Two qubits with antisymmetric exchange, and two modes with longitudinal and bond coupling

With Pauli matrices X, Y, Z and untruncated oscillators a and b, in units of a's quantum,
H = 0.5(X₁Z₂ − Z₁X₂) + a†a + 1.5b†b + 0.3Z₂(a + a†) + 0.25(X₁Z₂ − Z₁X₂)(b + b†).
Bound the ground energy E from below, by sums of squares and by constraints on the ground state's moments.

Bounds are rounded outwards (lower ones down, upper ones up). Gaps and percentages come from the printed numbers, unless stated otherwise.

H is real and commutes with X₁Z₂ and Y₁Y₂(−1)^(a†a). A Ritz state with up to 6 quanta gives E ≤ −1.20730385, which is S ≈ 0.207 below the uncoupled level at −1.000. Dropping the squares A†A with A = 0.3Z₂ + a and 1.5A†A with A = (1/6)(X₁Z₂ − Z₁X₂) + b leaves −13/75 + 0.5(X₁Z₂ − Z₁X₂) + (1/12)Y₁Y₂, so E ≥ −1.2567, a gap of 0.24 S.

Any other squares A†A may be dropped too, if what remains acts on the qubits alone. Letting A combine a, a†, b, b† and qubit operators of the same symmetry gives −1.2101, closing 94% of that gap. Further terms in A, the best pair first, with the runners-up in brackets:
iY₁X₂b and iY₁X₂b†: −1.2087, 97% closed (in their place, the pair with iZ₁Y₂b would reach about −1.2087 and that with iY₁X₂a −1.2087).
Y₁Y₂a and Y₁Y₂a†: −1.20772, 99% closed (in their place, the pair with Z₁X₂a would reach about −1.20772 and that with X₁b −1.20814).
X₁b and X₁b†: −1.207330, 99.9% closed (in their place, the pair with Z₂b would reach about −1.207330 and that with X₁Z₂a −1.207718).

Pruned and rounded, such a certificate is H = R + Σ Qᵢⱼvᵢ†vⱼ, with Q positive semidefinite and given by its lower triangle:
v = (Z₂, iY₁X₂, a, a†, X₁b, Y₁Y₂a, Y₁Y₂a†, iY₁X₂b),
Q = [0.35; −0.256, 0.35; 0.11, −0.04, 0.494; 0.04, −0.04, 0, 0.006; 0.25, 0.25, 0, 0, 1.499; −0.04, 0.11, 0.006, 0, 0, 0.494; −0.04, 0.04, 0, −0.006, 0, 0, 0.006; 0, 0, 0, 0, 0, 0, 0, 0.001].
Expanding reproduces H's terms with oscillators, here up to adjoints:
Z₂a: 0.11 + 0.04 + 0.11 + 0.04 = 0.3
X₁Z₂b: 0.25
Z₁X₂b: −0.25
a†a: 0.494 + 0.006 + 0.494 + 0.006 = 1
b†b: 1.499 + 0.001 = 1.5
iY₁X₂a: 0.04 − 0.04 + 0.04 − 0.04 = 0
Y₁Y₂a†a: 2·0.006 − 2·0.006 = 0
What remains is R = −0.712 + 0.5(X₁Z₂ − Y₁Y₂ − Z₁X₂), whose lowest eigenvalue gives E ≥ −1.212. This short version closes 90% of the first gap.

Allowing every A that is linear in the oscillators is the same as minimizing ⟨H⟩ over moments of degree 2 with all ⟨A†A⟩ ≥ 0, and gives −1.207330. An eigenstate also has ⟨[H, O]⟩ = 0, which that optimum violates. Of the most violated cases, these four gain most, with shares from unrounded bounds:
[H, X₁a] = −0.3X₁Z₂ − X₁a − iY₁X₂a − 0.5i(Y₁X₂ab + Y₁X₂b†a) has the mean −2.3e-4. Imposed alone, it closes under 1% of what is left.
[H, Z₂a] = −0.3 − Z₂a + iZ₁Y₂a + 0.5i(Z₁Y₂ab + Z₁Y₂b†a) has the mean 2.3e-4. Imposed alone, it closes under 1% of what is left.
[H, iY₁X₂a] = −0.3Y₁Y₂ − X₁a − iY₁X₂a − 0.5(X₁ab + X₁b†a) − 0.6(Y₁Y₂a² + Y₁Y₂a†a) has the mean 2.6e-4. Imposed alone, it closes under 1% of what is left.
[H, iZ₁Y₂a] = 0.3Z₁X₂ + Z₂a − iZ₁Y₂a + 0.5(Z₂ab + Z₂b†a) + 0.6(Z₁X₂a² + Z₁X₂a†a) has the mean 2.6e-4. Imposed alone, it closes under 1% of what is left.
A ground state has ⟨O†[H, O]⟩ ≥ 0 as well, since O cannot lower its energy. The cases that limit the fourth moments are
O = a²: ⟨0.6Z₂a†²a + 2a†²a²⟩ ≤ 0.
O = ab: ⟨0.3Z₂a†b†b + 0.25(X₁Z₂a†b†a − Z₁X₂a†b†a) + 2.5a†b†ab⟩ ≤ 0.
O = b²: ⟨0.5(X₁Z₂b†²b − Z₁X₂b†²b) + 3b†²b²⟩ ≤ 0.

In the table O runs over the products whose commutator fits the degree, and ⟨Oᵢ†[H, Oⱼ]⟩ is a positive matrix.
constraints | moments | lower bound | gap/S | time
degree 2: squares | 35 | −1.207330 | 1.3e-4 | 10 ms
and [H, O] | 35 | −1.207325 | 1.0e-4 | 20 ms
and O†[H, O] | 35 | −1.207325 | 1.0e-4 | 40 ms
degree 4: squares alone | 151 | −1.207330 | 1.3e-4 | 0.2 s
and O†[H, O] for O = a², ab, b² | 151 | −1.20730394 | 4.3e-7 | 0.2 s
and [H, O] | 151 | −1.20730392 | 3.4e-7 | 0.2 s
and O†[H, O] | 151 | −1.20730388* | 1.4e-7 | 0.3 s
*Proved, but the solver was too inaccurate to tell whether these constraints give more.
Squares of degree 4 alone gain nothing, as their quartic terms cannot cancel. The solver's residuals are bounded with the ground state's ‖aᵏψ‖ ≤ 0.3ᵏ and ‖bᵏψ‖ ≤ (1/3)ᵏ, which follow from taking those powers for O. Maximizing ⟨H⟩ under the last row's constraints gives E ≤ −1.2073038 with no trial state.

With ⟨H⟩ held below the Ritz bound, the sixth row encloses these moments of the equal mixture of ground states:
moment | first row's optimum (uncertified) | proved
⟨X₁Z₂⟩ | −1.000 | [−1.0000, −0.9999]
⟨Z₁X₂⟩ | 0.963 | [0.9632, 0.9633]
⟨Z₂a⟩ | −0.139 | [−0.1387, −0.1386]
⟨X₁Z₂b⟩ | −0.327 | [−0.3273, −0.3272]
⟨Z₁X₂b⟩ | 0.320 | [0.3200, 0.3201]
⟨a²⟩ | 0.042 | [0.0415, 0.0416]
⟨a†a⟩ | 0.020 | [0.0200, 0.0201]
⟨b†b⟩ | 0.107 | [0.1073, 0.1074]